Building the Kantorovich potential of three electrons on 10 sites of a Lieb lattice

A finite lattice model has three electrons, at most one per site. The sites are A (1,0), B (0,1), C (1,1), D (2,1), E (1,2), F (0,3), G (1,3), H (2,3), J (1,4), K (1,5):

    A
  B C D
    E
  F G H
    J
    K

The Coulomb pair energy 120/r is rounded to w = 120, 85, 60, 54, 42, 40, 38, 30, 29, 24 at squared distances r² = 1, 2, 4, 5, 8, 9, 10, 16, 17, 25. The mean occupations are ρ = A 0.3, B 0.15, C 0.45, D 0.4, E 0.45, F 0.45, G 0.35, H 0.1, J 0.25, K 0.1. A plan is a mixture of configurations (lists of occupied sites) with these means, and V is the least mean repulsion of any plan. No quantum state with these occupations has less.

The pair energies are
   B   C   D   E  F   G   H   J   K
A 85 120  85  60 38  40  38  30  24
B    120  60  85 60  54  42  38  29
C        120 120 54  60  54  40  30
D             85 42  54  60  38  29
E                85 120  85  60  40
F                   120  60  85  54
G                       120 120  60
H                            85  54
J                               120

Given any potential u on the sites, call a configuration's repulsion minus its sum of u its net energy. If c is the lowest of the 120 net energies, averaging gives V ≥ c + Σ u_i ρ_i. Start from the Fermi–Amaldi potential, 2/3 of Σ_{j≠i} w_ij ρ_j, rounded: u = A 115, B 136, C 146, D 122, E 151, F 116, G 150, H 133, J 117, K 90. The lowest is BDG, with c = 168 − 136 − 122 − 150 = −240, so V ≥ −240 + 393.6 = 153.6.

If every lowest configuration has at most k electrons in a set S, but ρ(S) > k, raising u on S by δ gains δ(ρ(S) − k), until a fuller configuration ties. Each step scans many sets for an S with a large gain. It lists the configurations that are lowest, then one that ties with them soonest and its present net energy. A site written twice counts double, and is raised by 2δ.
1. S = ACDEFG has ρ = 2.4 but gets 2 from BDG. ADG has 3 there, at 179 − 115 − 122 − 150 = −208, so δ = 32. Now u = (147, 136, 178, 154, 183, 148, 182, 133, 117, 90), c = −304, V ≥ 166.4.
2. S = CDEFGJ has ρ = 2.35 but gets 2 from ADG, BDG. CDG has 3 there, at 234 − 178 − 154 − 182 = −280, so δ = 24. Now u = (147, 136, 202, 178, 207, 172, 206, 133, 141, 90), c = −352, V ≥ 174.8.
3. S = BCEFHJ has ρ = 1.85 but gets at most 1 from ADG, BDG, CDG. CFG has 2 there, at 234 − 202 − 172 − 206 = −346, so δ = 6. Now u = (147, 142, 208, 178, 213, 178, 206, 139, 147, 90), c = −358, V ≥ 179.9.
4. S = EHK has ρ = 0.65 but gets none from BDG, CDG, CFG. AEJ has 1 there, at 150 − 147 − 213 − 147 = −357, so δ = 1. Now u = (147, 142, 208, 178, 214, 178, 206, 140, 147, 91), c = −358, V ≥ 180.55.
5. S = BCE has ρ = 1.05 but gets 1 from AEJ, BDG, CDG, CFG, CFH, DEF. CEJ has 2 there, at 220 − 208 − 214 − 147 = −349, so δ = 9. Now u = (147, 151, 217, 178, 223, 178, 206, 140, 147, 91), c = −367, V ≥ 181.
6. S = ABCDFJK has ρ = 2.1 but gets 2 from AEJ, BDG, CDG, CEJ, CFG, CFH, DEF. CFJ has 3 there, at 179 − 217 − 178 − 147 = −363, so δ = 4. Now u = (151, 155, 221, 182, 223, 182, 206, 140, 151, 95), c = −375, V ≥ 181.4.
7. S = K has ρ = 0.1 but gets none from AEJ, BDG, CDG, CEJ, CFG, CFH, CFJ, DEF. CGK has 1 there, at 150 − 221 − 206 − 95 = −372, so δ = 3. Now u = (151, 155, 221, 182, 223, 182, 206, 140, 151, 98), c = −375, V ≥ 181.7.
8. S = AABBCCDEFK has ρ = 3.2 but gets 3 from AEJ, BDG, CDG, CEJ, CFG, CFH, CFJ, CGK, DEF. AEF has 4 there, at 183 − 151 − 223 − 182 = −373, so δ = 2. Now u = (155, 159, 225, 184, 225, 184, 206, 140, 151, 100), c = −381, V ≥ 182.1.
9. S = AABBCCDDEFHJKK has ρ = 4.05 but gets at most 4 from AEF, AEJ, BDG, CDG, CEJ, CFG, CFH, CFJ, CGK, DEF. CDF has 5 there, at 216 − 225 − 184 − 184 = −377, so δ = 4. Now u = (163, 167, 233, 192, 229, 188, 206, 144, 155, 108), c = −397, V ≥ 182.3.

The lowest configurations can now be mixed into ρ, and such a plan attains the bound:
probability | configuration | repulsion | sum of u
0.15 | AEF | 60 + 38 + 85 = 183 | 580
0.15 | AEJ | 60 + 30 + 60 = 150 | 547
0.15 | BDG | 60 + 54 + 54 = 168 | 565
0.1 | CDG | 120 + 60 + 54 = 234 | 631
0.1 | CFH | 54 + 54 + 60 = 168 | 565
0.1 | CGK | 60 + 30 + 60 = 150 | 547
0.1 | DEF | 85 + 42 + 85 = 212 | 609
0.05 | CDF | 120 + 54 + 42 = 216 | 613
0.05 | CEJ | 120 + 40 + 60 = 220 | 617
0.05 | CFJ | 54 + 40 + 85 = 179 | 576
Hence V = 0.15·183 + 0.15·150 + 0.15·168 + 0.1·234 + 0.1·168 + 0.1·150 + 0.1·212 + 0.05·216 + 0.05·220 + 0.05·179 = 182.3, which is 113.17 below the mean field, Σ_{i<j} w_ij ρ_i ρ_j ≈ 295.47. Relative to that 113.17, the gap was 25% initially, 6.6% after step 2, 1.1% after step 5, 0.53% after step 7 and 0.18% after step 8.

A state with this density exceeds V by its mean net energy above c. The next configurations are CFG (4 above), DEJ (4 above), CEF (6 above), CFK (6 above), BDF (12 above) and ACG (15 above), which ties with two others. So any state with this density, quantum or classical, whose repulsion is at most 182.7 has at least 90% of its probability on the ten lowest ones.